A donor and its image at an impenetrable interface

Let r₁ and r₂ be the distances from z = −3 and z = 3 on the axis. An electron is kept to z > 0, with ψ = 0 on the boundary and H = −½∇² − 0.5/r₁ − 1/r₂ (its own image is neglected), in effective atomic units. Enclose E, the lowest level with L_z = 0, in the 3D continuum.

Bounds are rounded outwards (lower ones down, upper ones up), as are the least and greatest ratios before they are added. Gaps come from the printed numbers.

Removing the wall and merging the charges gives E ≥ −9/8. Dropping the image and moving the wall up to the nucleus instead gives E ≤ −1/8.

With ξ, η = (r₁ ± r₂)/6 and ψ = f(ξ)g(η), 2r₁r₂(H − ε)ψ/ψ = α(ξ) + β(η), where
  αf = (1 − ξ²)f″ − 2ξf′ − (18εξ² + 9ξ)f,
  βg = (η² − 1)g″ + 2ηg′ + (18εη² − 3η)g.
For positive f and g that vanish at the wall, min α + min β ≥ 0 proves E ≥ ε, and max α + max β ≤ 0 proves E ≤ ε, since (H − ε)ψ/ψ then has one sign (Barta). Write ε = −p²/18. Put t = (ξ − 1)/(ξ + 1) in f and η = 1 − t in g, with derivatives in t from now on. The form f = e^(−pξ)(ξ + 1)^σ u(t), with σ = 4.5/p − 1, keeps α bounded. When a quotient's numerator and denominator are expanded in t^j(1 − t)^(n − j), it is a weighted mean of the ratios of their coefficients.

At p = 3.24:
  81αu = −(81t − 162t² + 81t³)u″ − (81 − 1148.76t + 18t²)u′ + (614.6856 − 12.25t)u,
  u = 29 + t,
  α = (17744.8824 + 1408.1956t − 30.25t²)/[81(29 + t)],
  with ratios 17744.8824/2349 ≈ 7.554, 36897.9604/4779 ≈ 7.721, 19122.828/2430 ≈ 7.869.
  βg = −(2t − t²)g″ − (2 − 2t)g′ − (13.4976 − 23.9952t + 10.4976t²)g, and a finite β needs g″(1) = 0,
  g = (1 − t)(23 − 46t + 58t² − 50t³ + 33t⁴ − 14t⁵ + 3t⁶) = 23 − 69t + 104t² − 108t³ + 83t⁴ − 47t⁵ + 17t⁶ − 3t⁷,
  β = (−172.4448 + 340.7792t − 392.0848t² + 333.4912t³ − 460.0416t⁴ + 665.688t⁵ − 554.8464t⁶ + 218.952t⁷ − 31.4928t⁸)/(23 − 46t + 58t² − 50t³ + 33t⁴ − 14t⁵ + 3t⁶),
  with ratios −172.4448/23 ≈ −7.498, −1038.7792/138 ≈ −7.527, −2835.0848/380 ≈ −7.461, −4519.5632/620 ≈ −7.290, −4817.7216/653 ≈ −7.378, −3410.8992/456 ≈ −7.480, −1536.4832/207 ≈ −7.423, −413/56 ≈ −7.375, −52/7 ≈ −7.429.
Since 7.55 − 7.53 > 0, E ≥ −0.5832.

At p = 3.2:
  αu = −(t − 2t² + t³)u″ − (1 − 13.9875t + 0.1875t²)u′ + (7.23375 − 0.1650390625t)u,
  u = 80 + t,
  α = (577.7 + 8.018125t − 0.3525390625t²)/(80 + t),
  with ratios 577.7/80 ≈ 7.221, 1163.418125/161 ≈ 7.226, 585.3655859375/81 ≈ 7.227.
  βg = −(2t − t²)g″ − (2 − 2t)g′ − (13.24 − 23.48t + 10.24t²)g,
  g = (1 − t)(23 − 46t + 57t² − 46t³ + 27t⁴ − 10t⁵ + 2t⁶) = 23 − 69t + 103t² − 103t³ + 73t⁴ − 37t⁵ + 12t⁶ − 2t⁷,
  β = (−166.52 + 325.08t − 422.28t² + 494.44t³ − 635.24t⁴ + 649.4t⁵ − 425.76t⁶ + 149.36t⁷ − 20.48t⁸)/(23 − 46t + 57t² − 46t³ + 27t⁴ − 10t⁵ + 2t⁶),
  with ratios −166.52/23 ≈ −7.240, −1007.08/138 ≈ −7.298, −2809.28/379 ≈ −7.412, −4537.68/618 ≈ −7.343, −4775.84/652 ≈ −7.325, −3340.08/456 ≈ −7.325, −1514.68/207 ≈ −7.317, −413/56 ≈ −7.375, −52/7 ≈ −7.429.
Since 7.23 − 7.24 < 0, E ≤ −0.5688.

Polynomials fitted to flatten α and β do better, and are checked exactly. Numerical solutions guide the fits and each ε. The ranges are taken at ε ≈ E, and gaps are relative to the free level's binding 1/2 for charge 1. Degree 2 was dropped as too coarse.
degree | range of α | range of β | lower | upper | relative gap | seconds
3 | 9.5e-7 | 2.9 | −0.81 | −0.45 | 0.72 | 0.2
4 | 5.0e-8 | 1.6 | −0.71 | −0.51 | 0.40 | 0.2
6 | 2.1e-10 | 0.060 | −0.5777 | −0.5724 | 0.011 | 0.1
8 | 1.6e-12 | 0.0011 | −0.57480 | −0.57469 | 2.2e-4 | 0.1
11 | 6.4e-15 | 3.3e-6 | −0.57474174 | −0.57474144 | 6.0e-7 | 0.1
α and β approach the separation constants 7.368 and −7.368 (uncertified).

Varying the nucleus's z:
nucleus's z | lower | upper
2.1 | −0.57898 | −0.57897
2.7 | −0.57820 | −0.57819
3 | −0.57475 | −0.57474
4.2 | −0.55852 | −0.55851